Raising a lower bound with T1 and T2 operators, a few at a time: 8 electrons in 7 orbitals of the singlet [CH]CCO with its C1–C2 bond stretched to 2.60 Å

The singlet C₃H₆O (SMILES [CH]CCO, with its heavy atoms numbered from the left), with its C1–C2 bond stretched from 1.45 to 2.60 Å. Bond lengths in Å: C1–H5 1.10. We keep 8 electrons in 7 atom-centred combinations of RHF/6-31G orbitals, and freeze the other 24. They are 1 = sp(C1→H5), 2 = s(H5), 3 = sp(O), 4 = p(C1→C2), 5 = sp(C2→C1), 6 = sp(C1), 7 = p(C1).

Let a_p and b_p remove an up and a down electron from orbital p, and E_pq = a_p†a_q + b_p†b_q. Then H = Σ h_pq E_pq + ½ Σ (pq|rs) (E_pq E_rs − δ_qr E_ps) is defined by these rounded integrals, with h_pq = h_qp and (pq|rs) = (qp|rs) = (rs|pq). Any others are set to zero. That can drop small repulsion integrals. With that and the rounding, this H is only a model of the active space. Energies are in millihartree.
h11 = −3112, h22 = −2311, h33 = −2482, h44 = −2847, h55 = −1917, h66 = −3002, h77 = −2870, h12 = −393, h13 = 1, h14 = −38, h16 = −142, h17 = −1, h23 = 4, h24 = −18, h25 = −4, h26 = −126, h27 = −1, h35 = −2, h36 = 5, h37 = 1, h45 = −45, h46 = −100, h47 = −3, h56 = −37, h57 = −1, h67 = −5
(11|11) = 801, (11|22) = 489, (11|33) = 132, (11|44) = 580, (11|55) = 228, (11|66) = 538, (11|77) = 608, (22|22) = 820, (22|33) = 107, (22|44) = 356, (22|55) = 181, (22|66) = 317, (22|77) = 370, (33|33) = 891, (33|44) = 145, (33|55) = 189, (33|66) = 147, (33|77) = 137, (44|44) = 581, (44|55) = 272, (44|66) = 524, (44|77) = 528, (55|55) = 613, (55|66) = 223, (55|77) = 228, (66|66) = 649, (66|77) = 554, (77|77) = 609
(12|12) = 13, (14|14) = 59, (16|16) = 42, (17|17) = 65, (24|24) = 5, (26|26) = 11, (27|27) = 4, (45|45) = 8, (46|46) = 78, (47|47) = 33, (67|67) = 91
(11|12) = 7, (11|14) = 7, (11|16) = 49, (11|45) = −19, (11|46) = −8, (22|12) = 26, (22|16) = 39, (22|24) = −16, (22|25) = −7, (22|26) = −52, (22|45) = −5, (22|46) = −16, (33|16) = −9, (33|26) = 6, (33|34) = 6, (33|35) = 6, (33|36) = 4, (33|46) = 11, (44|12) = −9, (44|14) = 17, (44|16) = 13, (44|24) = 9, (44|26) = 16, (44|45) = −10, (44|46) = 34, (55|14) = 16, (55|16) = −7, (55|24) = 8, (55|26) = 6, (55|45) = −10, (55|46) = 36, (55|56) = −7, (66|12) = −23, (66|14) = −33, (66|16) = −32, (66|24) = 10, (66|26) = 37, (66|45) = −14, (66|46) = −12, (77|12) = −9, (77|16) = 22, (77|24) = 6, (77|26) = 16, (77|45) = −14, (77|46) = 8
(12|16) = 8, (12|26) = −5, (12|46) = −5, (14|15) = −5, (14|16) = −4, (14|26) = −4, (14|46) = 31, (16|24) = −5, (16|26) = −13, (16|46) = −23, (17|47) = 10, (17|67) = 43, (24|46) = 8, (26|46) = 6, (27|67) = 6, (45|46) = 4, (46|56) = −4, (47|67) = 15

E₀ is the lowest energy of this finite-basis H for 8 electrons with total spin 0. ⟨H⟩ is linear in the moments γ_pq = ⟨E_pq⟩ and Γ(pq|rs) = ⟨E_pq E_rs⟩ − δ_qr γ_ps, the spin-free one- and two-electron reduced density matrices (RDMs). As H is real, we can take the state to be real, with γ_pq = γ_qp and Γ(pq|rs) = Γ(rs|pq) = Γ(qp|sr). Minimizing ⟨H⟩ over all values of the moments that meet a chosen set of necessary conditions is a semidefinite program, and gives a lower bound (the variational 2-RDM method, or bootstrap).

Our operators are the excitations E_pq, the triplet excitations M_pq = √6 b_p†a_q, the singlet pairs S_pq = b_q a_p + b_p a_q, the triplet pairs T_pq = √6 a_q a_p, the hole pairs S† and T†, and c_p = √2 a_p and c†. The square roots only clear fractions. Averaging a state over all directions of its spin leaves γ and Γ unchanged, so we always do so, for trial states too. Then γ and Γ determine the averages of our operators' products, through ⟨a_p†a_q⟩ = γ_pq/2, ⟨a_p†b_r†b_s a_q⟩ = [2Γ(pq|rs) + Γ(ps|rq)]/6 and ⟨a_p†a_r†a_s a_q⟩ = [Γ(pq|rs) − Γ(ps|rq)]/6, and the same with a and b exchanged.

The N-representability conditions that we impose are:
- Sum rules, two for the number of electrons and one for the total spin: Σ γ_pp = 8, Σ_r Γ(pq|rr) = 7γ_pq and Σ_r Γ(pr|rq) = −2γ_pq.
- The square O†O has ⟨O†O⟩ ≥ 0 for every real combination O of the operators in a chosen basis, so that their moment matrix ⟨A†B⟩ is positive semidefinite. It has a block for each type of operator, and the constant 1 counts as type E. Complete blocks give the P (S, T), Q (S†, T†) and G (E, M) conditions.

For a cubic operator O, the three-body terms cancel in the anticommutator {O†, O} = O†O + OO†, which we take as its square. So ⟨{O†, O}⟩ ≥ 0 is one more condition on the same moments (Erdahl). Cubic operators in the basis get blocks of their own, with entries ⟨{A†, B}⟩. The blocks Ec and Ma hold the products E_pq c_r (spin 1/2) and M_pq a_r (spin 3/2), and if complete they give the T2 condition. Sc and Ta hold S_pq c_r (spin 1/2) and T_pq a_r (spin 3/2), and give T1. Not all are independent, as S_pq c_r + S_qr c_p + S_rp c_q = 0. As in the T2′ condition, block Ec can also take linear operators L′ and L″, through ⟨(O + L′)†(O + L′) + (O + L″)(O + L″)†⟩ ≥ 0. We still write this as ⟨{O†, O}⟩, counting L′ and L″ among O's terms and marking them, as in c1′ and c1″.

This H is small enough to diagonalize, so we do that first. To make a trial state, we take the main kets of the exact lowest state, and optimize and round their amplitudes. This trial state, which we don't normalize, gives an upper bound. In its kets, pq creates the singlet pair a_p†b_q† + a_q†b_p†, and pp creates a_p†b_p†.
ψ = 200|12 33 45 66⟩ + 184|11 33 45 66⟩ + 138|22 33 45 66⟩ + 97|11 33 55 66⟩ + 96|12 33 44 66⟩ + 89|12 33 55 66⟩ + 84|11 33 44 66⟩ + 75|22 33 44 66⟩ + 54|22 33 55 66⟩ − 33|12 33 45 77⟩ − 31|11 33 45 77⟩ − 22|22 33 45 77⟩ − 17|11 25 33 66⟩ − 17|11 33 55 77⟩ − 16|12 33 44 77⟩ − 16|12 33 55 77⟩ − 14|11 33 44 77⟩ − 12|22 33 44 77⟩ − 11|12 33 44 56⟩ + 11|15 22 33 66⟩ + 10|14 25 33 66⟩ − 9|11 33 44 55⟩ − 9|11 33 44 56⟩ − 9|11 33 46 55⟩ − 9|12 33 44 55⟩ − 9|22 33 44 56⟩ − 9|22 33 55 77⟩ − 9|25 33 44 66⟩ − 9|33 45 66 77⟩ − 8|11 22 33 45⟩ − 8|12 33 46 55⟩ − 7|11 26 33 45⟩ − 7|15 33 44 66⟩ + 7|24 33 55 66⟩ − 6|11 24 33 66⟩ + 6|11 25 33 44⟩ + 6|11 33 57 66⟩ + 6|12 33 57 66⟩ + 6|14 33 55 66⟩ + 6|25 33 66 77⟩ − 5|16 22 33 45⟩ − 5|22 33 44 55⟩ − 5|22 33 46 55⟩ + 5|22 33 57 66⟩ − 5|33 55 66 77⟩ − 4|11 22 33 44⟩ − 4|11 26 33 44⟩ − 4|12 33 66 77⟩ + 4|14 22 33 66⟩ − 4|15 22 33 44⟩ + 4|15 33 66 77⟩ − 4|16 22 33 55⟩ − 4|33 44 55 66⟩ − 4|33 44 66 77⟩ − 3|11 22 33 55⟩ − 3|11 33 66 77⟩ − 3|22 33 66 77⟩ + 3|26 33 45 77⟩ − 2|11 24 33 55⟩ + 2|16 33 45 77⟩ − |11 33 47 56⟩ − |12 33 46 77⟩ − |12 33 47 56⟩ + |12 33 47 66⟩
Its energy is U ≈ −13537.257, and its correlation energy, counted from the determinant of its most occupied natural orbitals, is 97. The orbitals hold 1.12, 0.88, 2.00, 1.01, 0.99, 1.94 and 0.06 electrons. By the gap we mean U minus the lower bound, and by a gain or loss a rise or fall of the lower bound. We also use E₀ to judge our progress and decide when to stop.

We start with every linear and quadratic operator in the basis. The bound is then −13550.04.

At each step we look for single operators or small groups that would rule out the current minimizer, and shortlist them, mainly by cheap estimates that use ψ. We try each candidate by solving again, and keep the one that raises the bound most per operator. Those that we show or work through are picked afterwards: the winner, and a sample that favours large gains and violations. Choices are made before rounding, and ties or very near ties are broken arbitrarily. Gains, losses and computed bounds follow from the rounded gaps, so a very small gain or loss shows as zero. Moments, matrix entries, weights and other diagnostics are each rounded from unrounded values, so they can disagree in the last digits, or show as zero when small. Numbers are computed in floating point unless they are called proved. Proved bounds are rounded outwards, and the windows between them come from the printed numbers, as do percentages. By the minimizer we mean the optimal moments, taken near their analytic centre if they aren't unique.

The dual solution is a certificate: it writes ⟨H⟩ as the bound plus nonnegative terms, such as weighted squares. A term's slack is its value in ψ, so the slacks add up to the gap and show where the bound, or ψ, falls short. In a tight certificate, an operator's square can therefore have a large weight only if the operator nearly annihilates ψ. A certificate's split into squares isn't unique, so squares that we quote in different places can come from different splits. If a square averages to −v at the minimizer, forcing it up to zero should raise the bound by about kv²/2, where k is its stiffness. A new operator often gains more than that, since it allows other squares too. One extra solve gives the stiffness of every square: 1/k = gᵀ(∇²Φ)⁻¹g, where g is the gradient of that average with respect to the independent moments, and Φ = −μ Σ log det is the interior-point solver's barrier, summed over the blocks and scalar inequalities, at the central path's point with μ = gap/200.

Step 1. The gap is 12.78. We try 27 candidates, and show 10.
Slack in each block or other part of the certificate, leaving out any that rounds to zero: E 6.0, M 2.8, S 1.6, S† 1.9, T 0.5.
Terms with most slack, taking at most one from each block: the square of M66 + 0.78 M16 + 0.68 M26 + 0.65 M61 + … with weight 29 has 1.8; the square of E64 + 0.89 E55 + 0.85 E41 − 0.69 E66 + … with weight 22 has 1.6; the square of S66† + 0.62 S16† + 0.56 S26† + 0.49 S11† + … with weight 76 has 1.1.
The off-diagonal moments that lower the minimizer's energy most, relative to ψ, are Γ(17|71) = −0.08 (−0.03 in ψ; coefficient 65 in ⟨H⟩, counting every term with this moment), γ46 = 0.041 (0.029 in ψ; coefficient −200 in ⟨H⟩), Γ(67|76) = −0.028 (−0.003 in ψ; coefficient 91 in ⟨H⟩) and Γ(14|46) = −0.04 (−0.01 in ψ; coefficient 62 in ⟨H⟩).
add | lowest eigenvector of the enlarged matrix | eigenvalue −v | eigenvector's square in ψ | k | kv²/2 | gain
M11a6, M42a6, M61a2, M62a4, M72a7 | M61a2 + 0.2 M72a7 − 0.08 M42a6 − 0.07 M62a4 + … | −0.035 | 0.012 | 990 | 0.61 | 0.75
M15a6, M44a6, M45a6, M64a5, M65a6 | 0.8 M65a6 − 0.5 M64a5 + 0.2 M45a6 − 0.2 M44a6 + … | −0.037 | 0.021 | 350 | 0.24 | 0.34
M15a6, M44a6, M64a5, M65a6 | 0.8 M65a6 − 0.5 M64a5 + 0.09 M15a6 − 0.08 M44a6 | −0.026 | 0.016 | 340 | 0.11 | 0.16
M42a6, M61a2, M62a4, M72a7 | M61a2 + 0.2 M72a7 − 0.09 M42a6 − 0.07 M62a4 | −0.028 | 0.015 | 940 | 0.37 | 0.48
S14c7, S17c6, S46c7, S66c7, S67c4 | 0.6 S46c7 − 0.5 S66c7 − 0.5 S67c4 + 0.3 S17c6 + … | −0.051 | 0.042 | 200 | 0.26 | 0.42
S14c7, S46c7, S66c7 | 0.9 S46c7 − 0.4 S66c7 + 0.2 S14c7 | −0.025 | 0.030 | 250 | 0.08 | 0.13
S14c7, S46c7, S66c7, S67c4 | 0.6 S46c7 − 0.5 S67c4 − 0.5 S66c7 + 0.2 S14c7 | −0.044 | 0.041 | 150 | 0.15 | 0.23
T12a5 | T12a5 | −0.0016 | 0.0050 | 2100 | <0.01 | 0.00
T12a7, T15a7, T16a7, T24a7, T46a7 | 0.7 T46a7 + 0.6 T12a7 + 0.3 T16a7 − 0.2 T24a7 + … | −0.026 | 0.011 | 680 | 0.23 | 0.37
T46a7 | T46a7 | −0.0016 | 0.0050 | 2000 | <0.01 | 0.00
We keep M11a6, M42a6, M61a2, M62a4 and M72a7. The new certificate has M11a6 in the square of M61a2 + 0.21 M72a7 − 0.08 M42a6 + 0.06 M11a6 + …, with weight 34, and its cross terms with M11a6 supply −13 of the coefficient −26 of Γ(16|26) in ⟨H⟩.

Step 2. The gap is 12.03. We try 31 candidates, and show 9.
The minimizer has Γ(11|66) = 2.11 (2.17 in ψ) and Γ(22|66) = 1.678 (1.709 in ψ). For A = T12a6 and B = T24a6,
⟨{A†, A}⟩ = 6 − 3γ11 − 3γ22 − 3γ66 + Γ(11|22) + Γ(11|66) − Γ(12|21) − Γ(16|61) + Γ(22|66) − Γ(26|62) = −0.003
⟨{A†, B}⟩ = 3γ14 + Γ(12|24) − Γ(14|22) − Γ(14|66) + Γ(16|64) = −0.12, ⟨{B†, B}⟩ = 6 − 3γ22 − 3γ44 − 3γ66 + Γ(22|44) + Γ(22|66) − Γ(24|42) − Γ(26|62) + Γ(44|66) − Γ(46|64) = 1.29
So O = A + 0.1B has ⟨{O†, O}⟩ = −0.014, against 0.0033 in ψ.
Adding T12a6 and T24a6 would give the enlarged matrix the lowest eigenvalue −0.015, whose eigenvector's square has stiffness 1100, which suggests a gain of 0.12. They gain 0.17, and separately they gain 0.01 and 0.00.
Gains from other candidates: M12a6 → 0.30; M21a2 → 0.02; M21a6 → 0.21; M41a5 → 0.16; M42a5 → 0.21; M51a5 → 0.09; M62a6 → 0.51; M65a6 → 0.03.
We keep M62a6, which takes two electrons from s(H5) and sp(C1) and puts one into sp(C1).

Step 3. The gap is 11.52. We try 31 candidates, and show 7.
The minimizer has γ77 = 0.12 (0.06 in ψ). For A = T45a7 and B = T15a7,
⟨{A†, A}⟩ = 6 − 3γ44 − 3γ55 − 3γ77 + Γ(44|55) + Γ(44|77) − Γ(45|54) − Γ(47|74) + Γ(55|77) − Γ(57|75) = −0.008
⟨{A†, B}⟩ = −3γ14 + Γ(14|55) + Γ(14|77) − Γ(15|54) − Γ(17|74) = −0.12, ⟨{B†, B}⟩ = 6 − 3γ11 − 3γ55 − 3γ77 + Γ(11|55) + Γ(11|77) − Γ(15|51) − Γ(17|71) + Γ(55|77) − Γ(57|75) = 1.29
So O = A + 0.1B has ⟨{O†, O}⟩ = −0.019, against 0.0033 in ψ.
Adding T15a7 and T45a7 would give eigenvalue −0.019 and stiffness 1100, so we expect 0.20. They gain 0.29, and separately they gain 0.00 and 0.05.
Other candidates:
add | eigenvector | −v | in ψ | k | kv²/2 | gain
M12a6 | 0.9 M61a2 − 0.3 M12a6 + 0.2 M11a6 − 0.2 M62a6 + … | −0.016 | 0.013 | 2200 | 0.28 | 0.60
M21a6 | 0.9 M61a2 + 0.2 M11a6 + 0.2 M21a6 − 0.2 M62a6 + … | −0.0067 | 0.0080 | 3100 | 0.07 | 0.21
M52a4 | 0.9 M61a2 − 0.3 M62a6 + 0.09 M72a7 − 0.07 M52a4 + … | −0.0031 | 0.012 | 14000 | 0.07 | 0.13
M52a6 | 0.9 M61a2 − 0.4 M62a6 + 0.1 M72a7 − 0.05 M52a6 + … | −0.0021 | 0.0086 | 12000 | 0.03 | 0.06
M55a6 | 0.9 M61a2 − 0.4 M62a6 + 0.09 M72a7 + 0.025 M55a6 + … | −0.0014 | 0.010 | 39000 | 0.04 | 0.07
M61a6 | 0.9 M61a2 − 0.3 M62a6 + 0.2 M61a6 + 0.1 M72a7 + … | −0.0014 | 0.0089 | 5100 | <0.01 | 0.02
We keep M12a6, which takes two electrons from s(H5) and sp(C1) and puts one into sp(C1→H5).

Step 4. The gap is 10.92. We try 48 candidates, and show 8.
The minimizer has Γ(11|66) = 2.12 (2.17 in ψ) and Γ(22|66) = 1.680 (1.709 in ψ). For A = T12a6 and B = T14a6,
⟨{A†, A}⟩ = 6 − 3γ11 − 3γ22 − 3γ66 + Γ(11|22) + Γ(11|66) − Γ(12|21) − Γ(16|61) + Γ(22|66) − Γ(26|62) = −0.009
⟨{A†, B}⟩ = −3γ24 + Γ(11|24) − Γ(12|41) + Γ(24|66) − Γ(26|64) = −0.103, ⟨{B†, B}⟩ = 6 − 3γ11 − 3γ44 − 3γ66 + Γ(11|44) + Γ(11|66) − Γ(14|41) − Γ(16|61) + Γ(44|66) − Γ(46|64) = 1.64
So O = A + 0.1B has ⟨{O†, O}⟩ = −0.013, against 0.0047 in ψ.
Adding T12a6 and T14a6 would give eigenvalue −0.016 and stiffness 1200, so we expect 0.15. They gain 0.20, and separately they gain 0.06 and 0.00.
Other candidates:
add | eigenvector | −v | in ψ | k | kv²/2 | gain
M41a4 | 0.9 M61a2 − 0.3 M62a6 + 0.2 M11a6 + 0.03 M41a4 + … | −0.0016 | 0.0089 | 29000 | 0.04 | 0.08
M41a5 | 0.9 M61a2 − 0.3 M62a6 − 0.2 M12a6 + 0.1 M41a5 + … | −0.0063 | 0.014 | 5300 | 0.11 | 0.26
M55a6 | 0.9 M61a2 − 0.4 M62a6 − 0.2 M12a6 + 0.03 M55a6 + … | −0.0023 | 0.0088 | 43000 | 0.11 | 0.14
T12a6, T24a6 | T12a6 + 0.09 T24a6 | −0.021 | 0.0029 | 1100 | 0.24 | 0.33
T15a7, T16a7, T45a7 | T45a7 + 0.2 T16a7 + 0.09 T15a7 | −0.026 | 0.0036 | 570 | 0.19 | 0.38
T15a7, T45a7 | T45a7 + 0.09 T15a7 | −0.021 | 0.0029 | 1100 | 0.24 | 0.33
T24a7, T45a7 | T45a7 + 0.07 T24a7 | −0.017 | 0.0069 | 1000 | 0.14 | 0.22
We keep M41a5, which takes two electrons from sp(C1→H5) and sp(C2→C1) and puts one into p(C1→C2).

Step 5. The gap is 10.66. We try 48 candidates, and show 10.
(a) The minimizer has Γ(12|21) = 0.594 (0.577 in ψ; coefficient 13 in ⟨H⟩) and γ11 = 1.114 (1.119 in ψ). For A = M11a2, B = M12a6, C = M41a5 and D = M11a6,
⟨{A†, A}⟩ = 3γ11 − 3Γ(11|11) − Γ(11|22) − 2Γ(12|21) = 0.0046
⟨{A†, B}⟩ = 3Γ(11|16) + Γ(12|26) − Γ(16|22) = 0.037, ⟨{B†, B}⟩ = 3γ11 − 2Γ(11|22) − 2Γ(11|66) − Γ(12|21) − Γ(16|61) + Γ(22|66) − Γ(26|62) = 0.88
⟨{A†, C}⟩ = −Γ(12|54) − 2Γ(14|52) = −0.059, ⟨{B†, C}⟩ = 0, ⟨{C†, C}⟩ = 3γ44 − 2Γ(11|44) + Γ(11|55) − Γ(14|41) − Γ(15|51) − 2Γ(44|55) − Γ(45|54) = 0.68
⟨{A†, D}⟩ = −Γ(11|26) − 2Γ(12|61) = 0.026, ⟨{B†, D}⟩ = −3Γ(11|12) + Γ(12|66) − Γ(16|62) = 1.14, ⟨{C†, D}⟩ = −2Γ(14|56) − Γ(16|54) = −0.03, ⟨{D†, D}⟩ = 3γ11 − 3Γ(11|11) − Γ(11|66) − 2Γ(16|61) = 1.80
So O = A − 0.14B + 0.1C + 0.08D has ⟨{O†, O}⟩ = −0.0038, against 0.013 in ψ.
Adding M11a2 would give eigenvalue −0.014 and stiffness 1700, so we expect 0.17. It gains 0.31.
(b) The minimizer has Γ(11|66) = 2.12 (2.17 in ψ) and Γ(22|66) = 1.680 (1.709 in ψ). For A = T12a6 and B = T24a6,
⟨{A†, A}⟩ = 6 − 3γ11 − 3γ22 − 3γ66 + Γ(11|22) + Γ(11|66) − Γ(12|21) − Γ(16|61) + Γ(22|66) − Γ(26|62) = −0.009
⟨{A†, B}⟩ = 3γ14 + Γ(12|24) − Γ(14|22) − Γ(14|66) + Γ(16|64) = −0.12, ⟨{B†, B}⟩ = 6 − 3γ22 − 3γ44 − 3γ66 + Γ(22|44) + Γ(22|66) − Γ(24|42) − Γ(26|62) + Γ(44|66) − Γ(46|64) = 1.29
So O = A + 0.1B has ⟨{O†, O}⟩ = −0.020, against 0.0033 in ψ.
Adding T12a6 and T24a6 would give eigenvalue −0.021 and stiffness 1100, so we expect 0.24. They gain 0.33, and separately they gain 0.06 and 0.00.
Gains from other candidates: M21a2 → 0.15; M44a6, M64a5 and M65a6 → 0.36; M64a5 and M65a6 → 0.07; M65a6 → 0.06; T12a5 and T14a5 → 0.06; T15a7, T16a7 and T45a7 → 0.39; T15a7 and T45a7 → 0.33; T15a7, T45a7 and T46a7 → 0.38.
We keep M11a2, which takes two electrons from sp(C1→H5) and s(H5) and puts one into sp(C1→H5).

Step 6. The gap is 10.35. We try 48 candidates, and show 11.
(a) The minimizer has γ77 = 0.12 (0.06 in ψ). For A = T45a7 and B = T15a7,
⟨{A†, A}⟩ = 6 − 3γ44 − 3γ55 − 3γ77 + Γ(44|55) + Γ(44|77) − Γ(45|54) − Γ(47|74) + Γ(55|77) − Γ(57|75) = −0.010
⟨{A†, B}⟩ = −3γ14 + Γ(14|55) + Γ(14|77) − Γ(15|54) − Γ(17|74) = −0.13, ⟨{B†, B}⟩ = 6 − 3γ11 − 3γ55 − 3γ77 + Γ(11|55) + Γ(11|77) − Γ(15|51) − Γ(17|71) + Γ(55|77) − Γ(57|75) = 1.30
So O = A + 0.1B has ⟨{O†, O}⟩ = −0.023, against 0.0033 in ψ.
Adding T15a7 and T45a7 would give eigenvalue −0.022 and stiffness 1000, so we expect 0.24. They gain 0.34, and separately they gain 0.00 and 0.07.
(b) The minimizer has Γ(12|21) = 0.592 (0.577 in ψ; coefficient 13 in ⟨H⟩) and γ11 = 1.114 (1.119 in ψ). For A = M11a2, B = M41a5, C = M11a4 and D = M12a6,
⟨{A†, A}⟩ = 3γ11 − 3Γ(11|11) − Γ(11|22) − 2Γ(12|21) = 0.00828
⟨{A†, B}⟩ = −Γ(12|54) − 2Γ(14|52) = −0.0573, ⟨{B†, B}⟩ = 3γ44 − 2Γ(11|44) + Γ(11|55) − Γ(14|41) − Γ(15|51) − 2Γ(44|55) − Γ(45|54) = 0.673
⟨{A†, C}⟩ = −Γ(11|24) − 2Γ(12|41) = −0.072, ⟨{B†, C}⟩ = −3Γ(14|54) = −0.10, ⟨{C†, C}⟩ = 3γ11 − 3Γ(11|11) − Γ(11|44) − 2Γ(14|41) = 1.93
⟨{A†, D}⟩ = 3Γ(11|16) + Γ(12|26) − Γ(16|22) = 0.032, ⟨{B†, D}⟩ = 0, ⟨{C†, D}⟩ = Γ(12|46) − Γ(16|42) = 0.05, ⟨{D†, D}⟩ = 3γ11 − 2Γ(11|22) − 2Γ(11|66) − Γ(12|21) − Γ(16|61) + Γ(22|66) − Γ(26|62) = 0.89
So O = A + 0.1B + 0.04C − 0.04D has ⟨{O†, O}⟩ = −0.0012, against 0.0053 in ψ.
Adding M11a4 would give eigenvalue −0.0050 and stiffness 7200, so we expect 0.09. It gains 0.21.
Gains from other candidates: M22a4 → 0.20; M41a6 → 0.04; M52a6 → 0.13; M55a6 → 0.13; T12a5 and T14a5 → 0.04; T12a6 and T15a6 → 0.24; T12a6 and T24a5 → 0.12; T12a6 and T24a6 → 0.34; T45a7 → 0.07.
We keep M11a4, which takes two electrons from sp(C1→H5) and p(C1→C2) and puts one into sp(C1→H5).

Step 7. The gap is 10.14. We try 48 candidates, and show 9.
The minimizer has γ66 = 1.907 (1.937 in ψ) and Γ(45|56) = −0.01 (−0.07 in ψ; coefficient 0 in ⟨H⟩). For A = M65a6, B = M64a5 and C = M61a2,
⟨{A†, A}⟩ = 3γ66 − Γ(55|66) − 2Γ(56|65) − 3Γ(66|66) = 0.030
⟨{A†, B}⟩ = Γ(45|56) − Γ(46|55) + 3Γ(46|66) = 0.048, ⟨{B†, B}⟩ = 3γ66 + Γ(44|55) − 2Γ(44|66) − Γ(45|54) − Γ(46|64) − 2Γ(55|66) − Γ(56|65) = 0.075
⟨{A†, C}⟩ = Γ(15|26) − Γ(16|25) = 0.012, ⟨{B†, C}⟩ = Γ(14|25) − Γ(15|24) = −0.011, ⟨{C†, C}⟩ = 3γ66 + Γ(11|22) − 2Γ(11|66) − Γ(12|21) − Γ(16|61) − 2Γ(22|66) − Γ(26|62) = 0.036
So O = A − 0.7B − 0.5C has ⟨{O†, O}⟩ = −0.011, against 0.027 in ψ.
Adding M64a5 and M65a6 would give eigenvalue −0.013 and stiffness 530, so we expect 0.04. They gain 0.09, and separately they gain 0.00 and 0.08.
Other candidates:
add | eigenvector | −v | in ψ | k | kv²/2 | gain
M42a5 | 0.9 M61a2 − 0.3 M62a6 − 0.3 M11a2 + 0.05 M42a5 + … | −0.0012 | 0.0089 | 12000 | 0.01 | 0.04
M44a6 | 0.9 M61a2 − 0.4 M62a6 − 0.2 M12a6 − 0.03 M44a6 + … | −0.0016 | 0.011 | 47000 | 0.06 | 0.12
M52a6 | 0.9 M61a2 − 0.4 M62a6 − 0.2 M12a6 − 0.06 M52a6 + … | −0.0030 | 0.010 | 12000 | 0.05 | 0.13
M55a6 | 0.9 M61a2 − 0.4 M62a6 − 0.2 M12a6 + 0.03 M55a6 + … | −0.0019 | 0.011 | 44000 | 0.08 | 0.14
M61a6 | 0.8 M61a2 + 0.3 M61a6 − 0.3 M62a6 − 0.3 M11a2 + … | −0.0037 | 0.0071 | 2600 | 0.02 | 0.06
S55c4, S55c6, S66c5 | S55c4 + 0.1 S55c6 + 0.08 S66c5 | −0.024 | 0.012 | 370 | 0.11 | 0.18
T12a6, T24a6 | T12a6 + 0.09 T24a6 | −0.021 | 0.0029 | 1100 | 0.24 | 0.31
T15a7, T45a7 | T45a7 + 0.09 T15a7 | −0.021 | 0.0029 | 1000 | 0.22 | 0.32
We keep T15a7 and T45a7. To see why T45a7 and T15a7 go together, note that (T45a7)†|11 25 33 66⟩ = (T15a7)†|12 33 45 66⟩. These kets have amplitudes −17 and 200 in ψ, so they cancel in the adjoint of T45a7 + 0.085 T15a7. Its square averages to 0.0027 in ψ, against 0.010 for T45a7 alone. The new certificate has T15a7 in the square of T45a7 + 0.09 T15a7, with weight 28, and its cross terms with T15a7 supply −15 of the coefficient −76 of γ14 in ⟨H⟩.

Step 8. The gap is 9.82. We try 48 candidates, and show 8.
add | eigenvector | −v | in ψ | k | kv²/2 | gain
M41a4 | 0.9 M61a2 − 0.3 M62a6 + 0.2 M11a2 + 0.016 M41a4 + … | −0.00060 | 0.010 | 51000 | 0.01 | 0.03
M44a6 | 0.9 M61a2 − 0.3 M62a6 + 0.2 M11a2 − 0.03 M44a6 + … | −0.0016 | 0.011 | 69000 | 0.09 | 0.12
M51a2 | 0.7 M51a2 + 0.6 M61a2 + 0.3 M11a2 − 0.1 M12a6 + … | −0.011 | 0.0075 | 790 | 0.05 | 0.05
M52a6 | 0.9 M61a2 − 0.3 M62a6 − 0.2 M12a6 − 0.07 M52a6 + … | −0.0034 | 0.0091 | 10000 | 0.06 | 0.13
M55a6 | 0.9 M61a2 − 0.3 M62a6 + 0.2 M11a2 + 0.03 M55a6 + … | −0.0019 | 0.011 | 67000 | 0.12 | 0.14
M64a5, M65a6 | 0.7 M65a6 − 0.6 M61a2 − 0.4 M64a5 + 0.2 M62a6 + … | −0.013 | 0.013 | 530 | 0.04 | 0.09
T16a7 | 0.9 T45a7 + 0.3 T16a7 + 0.08 T15a7 | −0.010 | 0.0040 | 500 | 0.03 | 0.06
T16a7, T46a7 | 0.8 T45a7 + 0.6 T46a7 + 0.3 T16a7 + 0.07 T15a7 | −0.018 | 0.0045 | 530 | 0.09 | 0.12
We keep M55a6, which takes two electrons from sp(C2→C1) and sp(C1) and puts one into sp(C2→C1).

Step 9. The gap is 9.68. We try 48 candidates, and show 9.
add | eigenvector | −v | in ψ | k | kv²/2 | gain
M12a5 | 0.9 M61a2 − 0.3 M62a6 − 0.2 M12a6 − 0.04 M12a5 + … | −0.00070 | 0.010 | 29000 | 0.01 | 0.03
M15a6, M64a5, M65a6 | 0.8 M65a6 − 0.6 M64a5 − 0.2 M61a2 + 0.09 M55a6 + … | −0.032 | 0.012 | 400 | 0.20 | 0.29
M42a4 | 0.7 M11a2 + 0.5 M61a2 − 0.3 M41a5 + 0.2 M42a4 + … | −0.0092 | 0.018 | 1600 | 0.07 | 0.12
M52a6 | 0.9 M61a2 − 0.4 M62a6 − 0.2 M12a6 − 0.07 M52a6 + … | −0.0035 | 0.0094 | 10000 | 0.06 | 0.15
M64a5, M65a6 | 0.8 M65a6 − 0.6 M64a5 − 0.2 M61a2 + 0.09 M55a6 + … | −0.025 | 0.010 | 380 | 0.12 | 0.19
M71a7 | 0.8 M61a2 − 0.5 M11a2 − 0.3 M62a6 − 0.2 M71a7 + … | −0.0026 | 0.0061 | 2400 | 0.01 | 0.02
S45c6, S55c6, S77c6 | 0.7 S77c6 − 0.6 S55c6 + 0.3 S45c6 | −0.024 | 0.042 | 110 | 0.03 | 0.04
T16a7, T24a7, T46a7 | 0.7 T45a7 + 0.6 T46a7 + 0.4 T16a7 + 0.1 T15a7 + … | −0.020 | 0.0046 | 520 | 0.10 | 0.15
T16a7, T46a7 | 0.8 T45a7 + 0.6 T46a7 + 0.3 T16a7 + 0.08 T15a7 | −0.017 | 0.0046 | 530 | 0.08 | 0.12
We keep M52a6, which takes two electrons from s(H5) and sp(C1) and puts one into sp(C2→C1).

Step 10. The gap is 9.53. We try 48 candidates, and show 10.
Off the diagonal, the energy is lowered most by Γ(17|71) = −0.066 (−0.032 in ψ; coefficient 65 in ⟨H⟩), Γ(17|67) = −0.037 (−0.013 in ψ; coefficient 86 in ⟨H⟩), Γ(67|76) = −0.026 (−0.003 in ψ; coefficient 91 in ⟨H⟩) and γ56 = 0.038 (0.014 in ψ; coefficient −74 in ⟨H⟩).
add | eigenvector | −v | in ψ | k | kv²/2 | gain
M21a2 | 0.8 M61a2 − 0.4 M11a2 + 0.4 M21a2 − 0.3 M62a6 + … | −0.0032 | 0.0072 | 6400 | 0.03 | 0.06
M21a6 | 0.7 M61a2 − 0.5 M11a2 − 0.4 M62a6 − 0.2 M21a6 + … | −0.0015 | 0.0066 | 5400 | 0.01 | 0.02
M42a4 | 0.7 M11a2 + 0.5 M61a2 − 0.3 M41a5 + 0.2 M42a4 + … | −0.010 | 0.018 | 1500 | 0.08 | 0.14
M44a5 | 0.8 M61a2 + 0.5 M44a5 − 0.3 M62a6 − 0.2 M12a6 + … | −0.0021 | 0.0089 | 1300 | <0.01 | 0.05
M51a2 | 0.7 M51a2 + 0.5 M61a2 + 0.4 M11a2 − 0.1 M12a6 + … | −0.011 | 0.0095 | 780 | 0.05 | 0.06
M52a5 | 0.8 M11a2 + 0.5 M61a2 − 0.2 M41a5 − 0.2 M52a5 + … | −0.0074 | 0.013 | 3000 | 0.08 | 0.14
M64a5, M65a6 | 0.8 M65a6 − 0.6 M64a5 − 0.2 M61a2 + 0.08 M55a6 + … | −0.025 | 0.010 | 390 | 0.12 | 0.18
T14a7, T16a7, T46a7 | 0.7 T45a7 + 0.6 T46a7 + 0.3 T16a7 + 0.1 T15a7 + … | −0.017 | 0.0057 | 600 | 0.09 | 0.13
T16a7, T26a7 | 0.9 T45a7 + 0.4 T16a7 − 0.3 T26a7 + 0.1 T15a7 | −0.011 | 0.0077 | 1200 | 0.07 | 0.16
T16a7, T46a7 | 0.8 T45a7 + 0.6 T46a7 + 0.3 T16a7 + 0.08 T15a7 | −0.015 | 0.0047 | 580 | 0.07 | 0.10
We keep M42a4, which takes two electrons from s(H5) and p(C1→C2) and puts one into p(C1→C2).

Step 11. The gap is 9.39. We try 52 candidates, and show 11.
Slack by part: E 4.1, M 1.1, S 1.3, S† 1.2, T 0.3, T† 0.1, Ma 1.2, Ta 0.1.
(a) The minimizer has γ77 = 0.12 (0.06 in ψ). For A = S77c6, B = S55c6 and C = S45c6,
⟨{A†, A}⟩ = 8 − 4γ66 − 8γ77 + 4Γ(66|77) + 4Γ(77|77) = 0.038
⟨{A†, B}⟩ = 4Γ(57|57) = −0.059, ⟨{B†, B}⟩ = 8 − 8γ55 − 4γ66 + 4Γ(55|55) + 4Γ(55|66) = 0.668
⟨{A†, C}⟩ = 4Γ(47|57) = −0.260, ⟨{B†, C}⟩ = −4γ45 + 4Γ(45|55) + 2Γ(45|66) = 1.387, ⟨{C†, C}⟩ = 4 − 2γ44 − 2γ55 − 2γ66 + 2Γ(44|55) + Γ(44|66) + 2Γ(45|54) + Γ(55|66) = 3.12
So O = A − 0.7B + 0.4C has ⟨{O†, O}⟩ = −0.038, against 0.070 in ψ.
Adding S45c6, S55c6 and S77c6 would give eigenvalue −0.023 and stiffness 100, so we expect 0.03. They gain 0.03, though none of them helps alone.
(b) The minimizer has γ66 = 1.910 (1.937 in ψ) and Γ(45|56) = −0.02 (−0.07 in ψ; coefficient 0 in ⟨H⟩). For A = M65a6, B = M64a5 and C = M55a6,
⟨{A†, A}⟩ = 3γ66 − Γ(55|66) − 2Γ(56|65) − 3Γ(66|66) = 0.031
⟨{A†, B}⟩ = Γ(45|56) − Γ(46|55) + 3Γ(46|66) = 0.052, ⟨{B†, B}⟩ = 3γ66 + Γ(44|55) − 2Γ(44|66) − Γ(45|54) − Γ(46|64) − 2Γ(55|66) − Γ(56|65) = 0.094
⟨{A†, C}⟩ = 3γ56 − 3Γ(55|56) − 3Γ(56|66) = −0.10, ⟨{B†, C}⟩ = 3Γ(46|56) = 0.21, ⟨{C†, C}⟩ = 3γ55 − 3Γ(55|55) − Γ(55|66) − 2Γ(56|65) = 2.44
So O = A − 0.7B + 0.1C has ⟨{O†, O}⟩ = −0.021, against 0.016 in ψ.
Adding M64a5 and M65a6 would give eigenvalue −0.026 and stiffness 380, so we expect 0.13. They gain 0.27, and separately they gain 0.02 and 0.05.
Gains from other candidates: M15a6, M64a5 and M65a6 → 0.34; M21a2 → 0.09; M41a2 → 0.03; M41a6 → 0.03; M42a5 → 0.08; M44a5 → 0.08; M62a5 → 0.04; T16a7, T24a7 and T46a7 → 0.12; T46a7 → 0.06.
We keep M64a5 and M65a6. The new certificate has M64a5 in the square of M11a2 + 0.64 M65a6 − 0.46 M64a5 + 0.32 M61a2 + …, with weight 15.

Step 12. The gap is 9.12. We try 49 candidates, and show 5.
Terms with most slack: the square of E64 − 0.92 E22 − 0.85 E11 + 2 + … with weight 19 has 1.4; the square of M61a2 + 0.5 M11a2 − 0.34 M62a6 − 0.27 M12a6 + … with weight 53 has 1.2; the square of S66† + 0.7 S16† + 0.51 S26† + 0.43 S11† + … with weight 84 has 0.8.
Gains from some candidates: M21a2 → 0.09; M44a5 → 0.11; M51a2 → 0.05; T16a7, T24a7 and T46a7 → 0.11; T16a7 and T46a7 → 0.08.
A larger group can help where its members can't. So when progress is slow, we may also add many of a block's operators at once, and repeatedly drop those that the certificate needs least. Of the groups along the way that are small enough for one step (never over 14) and keep over 15% of the gain that the pruning starts with, we take the one that gains most per operator. Blocks that are hardly violated or lack fewer than four operators are left out. A dash means that the operators added gain too little to be worth pruning, or that pruning left no such group. In blocks Ec, Ma and Sc the pruning starts from only 64 of the missing operators.
block | lowest eigenvalue if complete | missing operators | gain from all | group left by pruning | its gain | per operator
Ec | −0.088 | 357 | 8.24 | E11c2, E21c2, E22c6, E33c2, E41c4, E46c4, E52c5, E54c5, E55c1, E55c2, E66c1, E66c4, c1′, c2″ | 0.27 | 0.019
Ma | −0.073 | 132 | 5.28 | M11a5, M12a4, M12a5, M14a5, M15a6, M21a4, M21a5, M22a4, M22a5, M25a6, M44a5, M54a5, M61a5, M62a5 | 1.85 | 0.13
Sc | −0.094 | 147 | 4.66 | S14c2, S16c2, S24c1, S26c1, S44c5, S46c2, S46c5, S55c4, S55c6, S66c4, S66c5, S77c6 | 0.72 | 0.060
Ta | −0.026 | 33 | 0.37 | T12a5, T12a6, T14a5, T15a6, T24a5, T24a6, T25a6, T45a6 | 0.29 | 0.036
We keep M11a5, M12a4, M12a5, M14a5, M15a6, M21a4, M21a5, M22a4, M22a5, M25a6, M44a5, M54a5, M61a5 and M62a5.

In tables, O combines the new operators, and perhaps some already in the basis, so that its square has a negative average at the minimizer.

Steps 13 to 15, showing only what we keep:
step | gap | add | O | ⟨{O†, O}⟩ | in ψ | gain
13 | 7.27 | M65a7 | M64a5 − M65a6 − 0.1 M15a6 − 0.1 M55a6 + 0.1 M61a5 − 0.1 M65a7 | −0.019 | 0.030 | 0.30
14 | 6.97 | M42a5 | (no short one found with round coefficients and a sizeable violation) | – | – | 0.30
15 | 6.67 | M21a2 | (no short one found with round coefficients and a sizeable violation) | – | – | 0.24

At steps 1, 10 and 13 we also tried adding many operators at once and pruning them, but got no better small group. With 34 operators added, the bound is −13543.69 and the gap is 6.43. We stop here to keep the program small.

To judge what completing one block would gain, we can add up kv²/2 over the negative eigenvectors that it would have at the last minimizer:
block | lowest eigenvalue | Σ kv²/2 | gain
Ma | −0.062 | 1.7 | 2.59
Sc | −0.10 | 2.0 | 2.66
Ta | −0.019 | 0.14 | 0.17
Completing every cubic block would leave a gap of 0.845.

Call an orbital full if it holds over 1.5 electrons in ψ, empty if under 0.5, and otherwise half-full. This is what the bound loses when a whole class of operators is taken out of the basis, leaving aside the constant and any linear operators:
block | takes electrons from | puts them into | operators | loss
Ma | half-full, half-full | half-full | 16 | 3.33
Ma | full, half-full | half-full | 7 | 3.78
Ma | half-full, half-full | full | 5 | 4.55
Ma | full, half-full | full | 2 | 2.96
Ma | empty, half-full | full | 1 | 0.35
Ma | empty, half-full | empty | 1 | 0.50
Ta | empty, half-full, half-full | – | 2 | 0.22

The sum-of-squares certificate for the conditions that we chose, rounded to rational numbers and verified in exact arithmetic, proves E₀ ≥ −13543.69. These are some of its main squares:
weight | operator | slack
132 | S12 − 0.7 S22 − 0.55 S11 + 0.11 S26 + … | 0.2
63 | M61a2 − 0.45 M62a6 − 0.25 M12a6 + 0.22 M21a2 + … | 0.7
34 | M65a6 − 0.56 M64a5 + 0.28 M15a6 − 0.24 M21a5 + … | 0.5
24 | M11a2 − 0.5 M44a5 − 0.45 M21a2 + 0.35 M11a5 + … | 0.3
23 | M12a4 + 0.94 M21a4 − 0.6 M22a4 − 0.36 M11a4 + … | 0.2
10 | M44a5 + 0.88 M21a5 + 0.8 M12a5 − 0.59 M11a5 + … | 0.2
The operator S12 − 0.9 S11 takes an electron from the antibonding combination of s(H5) and sp(C1→H5), φ2 − 0.9φ1 (where φ_p is orbital p), which holds only 0.03 electrons. So its square averages to only 0.039 in ψ, against 1.2 for S12 alone.
Note that M22a4|12 33 45 66⟩ = −M11a4|12 33 45 66⟩ and M22a4|14 25 33 66⟩ = M11a4|12 33 45 66⟩. In ψ, |12 33 45 66⟩ and |14 25 33 66⟩ have amplitudes 200 and 10, so they cancel in M22a4 + 0.95 M11a4. Its square averages to 0.016 in ψ, against 1.7 for M22a4 alone.

With the trial state, we have proved −13543.69 ≤ E₀ ≤ −13537.25, a window of 6.44, or 6.6% of ψ's correlation energy. Our earlier diagonalization gave E₀ ≈ −13537.93, so the lower bound is off by 5.76 and the upper by 0.68.